Two bosons and an impurity in a one-dimensional trap

Two identical bosons A of mass 6 and an atom B of mass 1 move on a continuous line, each in a harmonic trap with ħ = ω = 1. Pairs repel by gδ(x − x′), with g(AA) = 0.5 and g(AB) = 0.5. E is the lowest level of odd parity of the internal motion, without the centre of mass's ½.

Bounds are rounded outwards (lower ones down, upper ones up). Gaps come from the printed numbers.

In mass-scaled coordinates this is a plane oscillator, where a pair of reduced mass μ makes a δ line of strength γ = g√μ: 0.5√3 = 0.86603 for AA and 0.5√(6/7) = 0.46291 for AB. Each ordering fills a wedge of angle φ, with cos²φ = 3 × (6/7)/6² = 1/14 (74.50°) for AAB and cos²φ = (6/7) × (6/7)/1² = 36/49 (31.00°) for ABA. Free levels are 2, 4, 4, 6, 6, 6, 8, 8, …, and hard cores on all three pairs give 1 + 180°/74.50° in AAB, so 2 ≤ E ≤ 3.417.

In the free state with (1, 0) quanta along and across AA, √π V = 0.86603 + 2 × 0.46291 × 1/14 ≈ 0.932, so first order estimates 2 + 0.932/√π = 2.526.

Weinstein weakens each line by letting it act on only n Hermite modes. With G their free resolvent, each negative eigenvalue of 1/γ + G(ε) is a level lifted above ε. Take ε = 2.39 and the mode x exp(−x²/2), which leaves 0.89 for the motion across. On one line G = Γ(−0.195)/2Γ(0.305) = −1.0105. Between lines whose directions differ by θ, √π G = Σⱼ C(2j, j) 4⁻ʲ cos²ʲ⁻¹θ (cos²θ − 2j sin²θ)/(2j + 2 − ε):
AA and AB, θ = 74.50°: √(1/14) × [−1/0.39 − (25/28)/1.61 − (153/1568)/3.61 − (55/6272)/5.61 − 0.000733/7.61 + …], so the whole series gives G = −0.4746
AB and the other AB, θ = 180° − 31.00°: −√(36/49) × [−1/0.39 + (5/49)/1.61 − (216/2401)/3.61 − (2430/16807)/5.61 − 0.150/7.61 + …], so G = 1.2673.
On AA and the normalized sum of the AB modes (whose coupling to AA gains √2), 1/γ + G = [[1.1547 − 1.0105, −0.6712], [−0.6712, 2.1602 − 1.0105 + 1.2673]], with eigenvalues −0.039 and 2.60. Of one free level under 2.39, none can stay, so E ≥ 2.39. At 2.44, [[0.316, −0.613], [−0.613, 2.447]] lifts zero of one, too few.

Rayleigh–Ritz with polynomials in each wedge's polar coordinates gives upper bounds. Gaps are relative to the shift from 2, about 0.400.
n | trial functions | lower | upper | gap | time
1 | 4 | 2.399 | 2.437 | 9.5% | 70 ms
2 | 12 | 2.39962 | 2.40040 | 0.20% | 80 ms
4 | 40 | 2.399672 | 2.399684 | 0.0030% | 90 ms
8 | 84 | 2.3996803 | 2.3996821 | 0.00045% | 0.17 s
16 | 180 | 2.39968174 | 2.39968205 | 7.8×10⁻⁵% | 0.35 s
So 2.39968174 ≤ E ≤ 2.39968205. Eight modes give 2.031 without AA (whose trial ⟨V⟩ is 0.263) and 2.355 without AB (whose trial ⟨V⟩ is 0.036).

The same methods enclose the other low levels of this symmetry.
level | free | bounds (lower at n = 8) | all cores hard
second | 4 | [4.327485, 4.327490] | 3 + 180°/74.50° ≈ 5.416 in AAB
third | 4 | [4.439065, 4.439067] | 1 + 360°/74.50° ≈ 5.832 in AAB
fourth | 6 | [6.286915, 6.286922] | 5 + 180°/74.50° ≈ 7.416 in AAB
fifth | 6 | [6.404192, 6.404194] | 3 + 360°/74.50° ≈ 7.832 in AAB
sixth | 6 | [6.456420, 6.456422] | 1 + 540°/74.50° ≈ 8.248 in AAB

Scaling all couplings:
g(AA), g(AB) | lower at n = 16 | upper
0.05, 0.05 | 2.0510686 | 2.0510687
0.25, 0.25 | 2.2279760 | 2.2279762
1, 1 | 2.6346199 | 2.6346213
5, 5 | 3.1495786 | 3.1495871